Heat-bath dynamics of sequences of 4 letters with forbidden neighbours

Each site of an infinite chain holds one of a, b, c, d. There may be no string bd, ca, cb, db or dd. All allowed configurations have equal weight. At rate 1 each site is redrawn given all the others. Bound the generator's gap Δ in equilibrium.

All bounds are rounded outwards (lower ones down, upper ones up). The percentage width comes from the printed bounds, as does the percentage after “at least”, which is rounded down.

Minus the generator is H = Σhᵢ, with projectors hᵢ = 1 − (conditional average over site i). In each context, with a dot for that site, the odds of a:b:c:d are
1:1:0:1 in a·a
1:1:0:0 in a·b b·a b·b
1:1:1:1 in a·c
1:0:1:0 in a·d b·d d·c d·d
1:1:1:0 in b·c
0:0:1:1 in c·c
Elsewhere its value is forced.
The moves connect all fillings of 5 or more sites, so only constants are invariant.

H² is H plus anticommutators, and only nearby ones can be negative. They obey {hᵢ,hⱼ} ≥ −c(hᵢ + hⱼ), with c the largest canonical correlation below 1 between the two sites, given the rest. The leading cases, one for each nonzero value:
context | joint weights | c²
a··a | [[1,1,0,1], [1,1,0,0], [0,0,0,1], [1,0,0,0]] | 36x² − 25x + 3 = 0, x = (25 + √193)/72
a··b | [[1,1,0,0], [1,1,0,0], [0,0,0,0], [1,0,0,0]] | 1/6
a··c | [[1,1,1,1], [1,1,1,0], [0,0,1,1], [1,0,1,0]] | 2304x³ − 976x² + 92x − 1 = 0, x = 0.292
a··d | [[1,0,1,0], [1,0,1,0], [0,0,1,0], [1,0,1,0]] | 1/8
b··a | [[1,1,0,1], [1,1,0,0], [0,0,0,1], [0,0,0,0]] | 1/2
b··c | [[1,1,1,1], [1,1,1,0], [0,0,1,1], [0,0,0,0]] | 144x² − 46x + 1 = 0, x = (23 + √385)/144
c··d | [[0,0,0,0], [0,0,0,0], [0,0,1,0], [1,0,1,0]] | 1²/(1·2·1·2) = 1/4
d··a | [[1,1,0,1], [0,0,0,0], [0,0,0,1], [0,0,0,0]] | 1/3
So c ≤ 0.735: H² ≥ (1 − 2c)H has coefficient −0.47 and fails.

The transfer matrix on a, b, c, d is [[1,1,1,1], [1,1,1,0], [0,0,1,1], [1,0,1,0]]. From (x + 1)(x − 1)(x² − 3x + 1) = 0 its top eigenvalue is (3 + √5)/2, with left vector (1, 0.6180, 1.618, 1) and right (1, 0.8090, 0.3090, 0.5000). Unrounded, these give P(aa) = 0.1528, P(ab) = 0.1236, P(ac) = 0.0472, P(ad) = 0.0764, P(ba) = 0.0944, P(bb) = 0.0764, P(bc) = 0.0292, P(cc) = 0.0764, P(cd) = 0.1236, P(da) = 0.1528, P(dc) = 0.0472.

Upper bounds. A test function Σₓe^(ikx)uₓ gives Δ ≤ f/S, its Dirichlet form over its variance, per site. Below, [w] is 1 where the string w occurs and 0 elsewhere. For u = [d] at k = π, f sums probability × rate × |change|² over one direction of each move that contributes: a(d→a)a 0.0584 × 1/3 × 1; a(d→a)c 0.0180 × 1/4 × 1; a(d→b)a 0.0584 × 1/3 × 1; a(d→b)c 0.0180 × 1/4 × 1; a(d→c)c 0.0180 × 1/4 × 1; c(d→c)c 0.0292 × 1/2 × 1. S is the Fourier sum of the covariances at all distances, and both come from unrounded values. The best few distinct bounds from each length of string, with k the best multiple of π/2 or π/3 for each u:
u | mean | covariance at distance 0, 1, … | k | S | f | Δ ≤
[d] | 0.200 | 0.160, −0.0400, 0.0184 | π | 0.298 | 0.0670 | 0.225
[a] − [d] | 0.200 | 0.560, −0.116, 0.0767 | π | 1.014 | 0.2783 | 0.275
[b] − [c] | 0 | 0.400, 0.124, 0.0833 | 0 | 0.894 | 0.215 | 0.241
[c] − [d] | 0 | 0.400, −0.0944, 0.0334 | π | 0.707 | 0.188 | 0.266
[cd] | 0.124 | 0.108, −0.0153, 0.00276 | π | 0.149 | 0.0528 | 0.355
[da] | 0.153 | 0.129, −0.0233, −0.00105 | π | 0.1876 | 0.06251 | 0.334
Optimizing u on 2, 3, 4, 5 sites (7, 19, 49, 129 parameters, 0.05 s) gives Δ ≤ 0.129, 0.102, 0.0967, 0.0957 at k = π.

Lower bounds. Let εₘ be the least nonzero level of m consecutive terms with the worst fixed boundary. Terms more than 1 apart commute, so their products are ≥ 0, and ‖h‖ ≤ 1. Squaring the block and adding its translates, as Knabe did, then gives Δ ≥ (mεₘ − 1)/(m − 1), which no length below makes positive. A semidefinite program also finds a γ for which H² − γH splits into positive m-term pieces and positive distant products, so Δ ≥ γ.
m | largest matrix | εₘ ≥ | that boundary | unknowns in the program | γ | seconds
2 | 11 | 0.2650 | a…a | 20 | fails (≈ −0.27) | 0.04
3 | 30 | 0.1339 | c…d | 208 | 0.00677 | 0.1
4 | 79 | 0.0306 | c…a | 1628 | 0.0609 | 2
5 | 208 | 0.0183 | c…b | – | not run | 0.06

So 0.0609 ≤ Δ ≤ 0.0957, a width of 36% of the upper bound. The level ε₅ ≤ 0.0184, with 17, 32, 31, 18, 2% of its energy on successive terms, lies at least 69% below Δ: the ends put it inside the bulk gap.